Extended Bose–Hubbard model on the triangular lattice at fixed chemical potential: moment bootstrap

Each site of the infinite triangular lattice holds any number of bosons, n = b†b. A site has 6 neighbours.
H = −Σ_⟨ij⟩ (b_i†b_j + h.c.) + Σ_⟨ij⟩ n_i n_j + 4 Σ n_i(n_i − 1) − 5 Σ n_i.
Bound e, the lowest energy per site over all particle numbers.

Bounds and proved ranges are rounded outwards (lower ends down, upper ends up). Gaps come from the rounded bounds.

For a first lower bound, dropping (b_i − b_j)†(b_i − b_j) ≥ 0 and n_i n_j ≥ 0 from every bond leaves 4n(n − 1) − 11n on each site. For n = 0, 1, 2, … this convex function starts 0, −11, −14, −9, 4, so e ≥ −14.

Trial states give the upper bounds −5.244 from a mean-field product with ⟨n⟩ = 0.92 and |⟨b⟩| = 0.90; −5.332 from a product of clusters of 4 sites.

The bootstrap works with the moments of a large periodic lattice's ground state, which stays a ground state when averaged over the space group, complex conjugation and the global phase. Let 1 be a neighbour of site 0, and average over the choices. Then
e = −5⟨n⟩ + 4⟨b†²b²⟩ − 6⟨b₀†b₁⟩ + 3⟨n₀n₁⟩.
Minimizing this under constraints that the ground state obeys gives a lower bound. For any operators O, the matrix ⟨O†O′⟩ is positive (positivity), and ⟨[H, O]⟩ = 0 (stationarity). As no O can lower the energy, the matrix G(O, O′) = ½⟨O†[H, O′] + O′†[H, O]⟩ is positive too (stability). For example,
G(b, b) = 5⟨n⟩ − 8⟨b†²b²⟩ + 6⟨b₀†b₁⟩ − 6⟨n₀n₁⟩
G(b†, b†) = −5 + 17⟨n⟩ + 8⟨b†²b²⟩ − 6⟨b₀†b₁⟩ + 6⟨n₀n₁⟩
G(n, n) = 6⟨b₀†b₁⟩
G(b², b²) = 2⟨b†²b²⟩ − 16⟨b†³b³⟩ + 12⟨b₀†²b₀b₁⟩ − 12⟨b₀†²b₁†b₀²b₁⟩
G(b†b², b†b²) = −3⟨b†²b²⟩ − 19⟨b†³b³⟩ − 8⟨b†⁴b⁴⟩ + 12⟨b₀†²b₀b₁⟩ − 6⟨b₀†²b₁†b₀²b₁⟩ + 6⟨b₀†³b₀²b₁⟩ − 6⟨b₀†³b₁†b₀³b₁⟩
G(b†², b†²) = −4 + 112⟨n⟩ + 94⟨b†²b²⟩ + 16⟨b†³b³⟩ − 24⟨b₀†b₁⟩ + 48⟨n₀n₁⟩ − 12⟨b₀†²b₀b₁⟩ + 12⟨b₀†²b₁†b₀²b₁⟩
G(b, b†b²) = −3⟨b†²b²⟩ − 8⟨b†³b³⟩ + 6⟨b₀†²b₀b₁⟩ − 6⟨b₀†²b₁†b₀²b₁⟩

The first rung is positivity for the operators 1, b₀², b₀³, and b, b† and n on site 0 and its 6 neighbours. Later rungs add stationarity and stability, which grow with the moments in use, and these groups of operators with their adjoints (not counting any that the first rung has):
hops (12 operators): b_i†b_j, n_j on bonds at site 0
far (24 operators): b within two steps
cubics (62 operators): b_i, n_i b_i, n_i b_j, b_i†b_j² on the hops' bonds
pairs (25 operators): b_i², b_i b_j there
quartics (37 operators): b_i†²b_i², b_i†²b_i b_j, n_i n_j there
integers: ⟨O†(n₀ − m)(n₀ − m − 1)O′⟩ is positive, for m = 0…3 and O of degree 2 or less
Each dual certificate is checked in interval arithmetic. Its residual is controlled by a priori bounds ⟨b†ᵏbᵏ⟩ ≤ 2.4, 3.3, 3.7, 4.6, … for k = 1, 2, …, which follow from G(bᵏ, bᵏ) ≥ 0.

Each row keeps the earlier constraints. Where there was a choice, the first column shows the gap that each candidate would leave, and the best was taken. Gaps to −5.332 are relative to the size of the best trial state's hopping energy, which is 4.95.
gap if added | added | moments | largest matrix | e ≥ | gap | seconds (other candidates excluded)
– | first rung | 9 | 8 | −8.036 | 55% | 0.02
– | stationarity and stability | 24 | 8 | −8.036 | 55% | 0.04
hops 14%, far 55%, cubics 18%, pairs 55%, quartics 54%, integers 54% | hops | 82 | 20 | −6.030 | 14% | 0.09
far 14%, cubics 10%, pairs 11%, quartics 9.6%, integers 14% | quartics | 206 | 57 | −5.808 | 9.6% | 0.2
far 9.6%, cubics 8.8%, pairs 9.5%, integers 9.4% | cubics | 591 | 57 | −5.770 | 8.8% | 1
far 7.4%, pairs 8.8%, integers 8.8% | far | 858 | 57 | −5.697 | 7.4% | 3
pairs 7.4%, integers 7.3% | integers | 858 | 57 | −5.694 | 7.3% | 3
– | pairs | 859 | 57 | −5.691 | 7.3% | 5
The last rung has 41 stationarity equations. Its gap is 11% without stability, 9.7% without hops, 9.1% without cubics, 8.7% without far, 8.4% without quartics, 7.4% without integers and still 7.3% without pairs or without stationarity.

Some optimal moments of the first and last rungs follow. They are uncertified, and quantities at an optimum use their unrounded values. Extremizing a moment on the last rung, with the energy held below the best trial state's, proves a range for it. A dash marks a first-rung moment that isn't in e, or a range that wasn't calculated.
moment | first rung | last rung | proved range
⟨n⟩ | 1.07 | 0.94 | 0.83 to 1.03
⟨b†²b²⟩ | 0.08 | 0.44 | 0.27 to 0.56
⟨b₀†b₁⟩ | 1.07 | 0.86 | 0.69 to 0.92
⟨n₀n₁⟩ | 1.148 | 0.812 | –
⟨b†³b³⟩ | – | 0.103 | –
At the last optimum, G(b, b†b²)² ≤ G(b, b) G(b†b², b†b²) reads 0.770² ≤ 1.49 × 1.98. The bounds leave open whether the density is exactly 1. In all, −5.691 ≤ e ≤ −5.332. Fitted to the last rung's moments, the operator A ≈ b₀ + 0.37n₀b₀ − 0.26 Σ_j b_j + 0.04n₀ Σ_j b_j + 0.029 Σ_j n_j b_j has ⟨A†A⟩ = 0.00096 before rounding, against 0.94 for its first term alone, so its square is a nearly tight constraint.

With stationarity, stability, hops, quartics and cubics added, at other chemical potentials:
coefficient of Σ n | e ≥ | trial state's e | ⟨n⟩
−1 | −2.58 | −2.23 | 0.50 to 0.73
−3 | −4.03 | −3.62 | 0.65 to 0.89
−7 | −7.82 | −7.34 | 0.95 to 1.18
−9 | −10.16 | −9.64 | 1.10 to 1.33